Seven quantum particles joined as a network of 10 bonds: bounds from springs

Seven distinguishable particles of mass 1 move in the one-dimensional continuum at zero total momentum. They are bonded along 12, 14, 15, 23, 25, 34, 35, 45, 57, 67, and H = Σpᵢ²/2mᵢ + Σ_bonds v(r), with ħ = 1. Bound the ground-state energy E for v = √r and v = r^(3/2).

Bounds are rounded outwards (lower ones down, upper ones up), and the constants in their formulas in the safe direction. Percentages come from the printed numbers.

If the kinetic energy is at least Σap², with each p conjugate to its bond, then E is at least the sum of the lowest levels e(a) of ap² + v. The naive split divides each particle's 1/2m equally among its bonds. Any springs kr²/2 on the bonds give a split that wastes nothing: if their ground state has ⟨r²⟩ = (1/2)D on a bond, then a = kD²/2 and p = Σₗ⟨rₗ·r⟩pₗ/⟨r²⟩ (optimized Hall–Post). In the tables D, a and e are rounded down in turn, and sums count each bond of a row. For k = 1 the normal modes' z = ω² solve (z − 3)²(z − 5)(z³ − 9z² + 19z − 7) = 0, and are 0.466, 2.48, 3, 3, 5, 6.05, so Σω = ΣD ≈ 10.42.
bonds | naive a | D | a
12, 14, 23, 34 | 1/6 + 1/6 = 1/3 | 1.024563 | 0.524864
15, 25, 35, 45 | 1/6 + 1/10 = 4/15 | 0.938522 | 0.440411
57 | 1/10 + 1/4 = 7/20 | 1.213179 | 0.735901
67 | 1/2 + 1/4 = 3/4 | 1.352847 | 0.915097

For v = √r, scaling gives e(a) ≥ 1.05961 a^(1/5). The best springs obey k ∝ 1/D^(3/4), solved by iteration (0.06 s) and rounded.
bond | naive e | e at k = 1 | tuned k | D | a | e
12 (×4) | 0.8505 | 0.93144 | 0.93 | 1.05159 | 0.51421 | 0.92762
15 (×4) | 0.8134 | 0.89932 | 1 | 0.95247 | 0.45359 | 0.90464
57 | 0.8589 | 0.99657 | 0.76 | 1.37999 | 0.72366 | 0.99323
67 | 1.0003 | 1.04097 | 0.66 | 1.65794 | 0.90709 | 1.03914
Summing over bonds gives E ≥ 8.5148 (naive), 9.36058 (k = 1) and 9.36141 (tuned k). Parabolas α + 0.802 kr²/2 that touch v lie above it, so envelope theory gives Σα + (1/2)Σω ≤ 6.6264 + 4.9325 × √0.802, and E ≤ 11.0437. A Gaussian with variances sD has ⟨H⟩ ≤ 1.2332/s + 8.4034 s^(1/4), so E ≤ 9.4427 at s = 0.653. Write it as exp(−ρ²/4s). Any function of this hyperradius ρ sees at most −0.82214∇² + 5.5439 √ρ in 6 dimensions, the operator that reproduces those terms, so E ≤ 9.4188.
Thus 9.36141 ≤ E ≤ 9.4188. Relative to the best upper bound, the three splits fall short by 9.6%, 0.62% and 0.61%, and the envelope misses by 17%. Tuning the springs closes 1% of the gap left at k = 1.

For v = r^(3/2), scaling gives e(a) ≥ 1.00118 a^(3/7). The best springs obey k ∝ 1/D^(1/4), solved by iteration (0.06 s) and rounded.
bond | naive e | e at k = 1 | tuned k | D | a | e
12 (×4) | 0.6252 | 0.759507 | 0.98 | 1.032073 | 0.521935 | 0.757688
15 (×4) | 0.5681 | 0.704498 | 1 | 0.942404 | 0.444062 | 0.706995
57 | 0.6384 | 0.877879 | 0.93 | 1.255059 | 0.732455 | 0.876115
67 | 0.8850 | 0.963824 | 0.9 | 1.424579 | 0.913241 | 0.962986
Summing over bonds gives E ≥ 6.2966 (naive), 7.697723 (k = 1) and 7.697833 (tuned k). Parabolas α + 1.97 kr²/2 that touch v lie above it, so envelope theory gives Σα + (1/2)Σω ≤ 1.1991 + 5.1324 × √1.97, and E ≤ 8.4028. A Gaussian with variances sD has ⟨H⟩ ≤ 1.28309/s + 8.95431 s^(3/4), so E ≤ 7.7090 at s = 0.388. Functions of its hyperradius see at most −0.855394∇² + 2.40755 ρ^(3/2) in 6 dimensions, so E ≤ 7.7053.
Thus 7.697833 ≤ E ≤ 7.7053. Relative to the best upper bound, the three splits fall short by 18%, 0.098% and 0.097%, and the envelope misses by 9.1%. Tuning the springs closes 1% of the gap left at k = 1.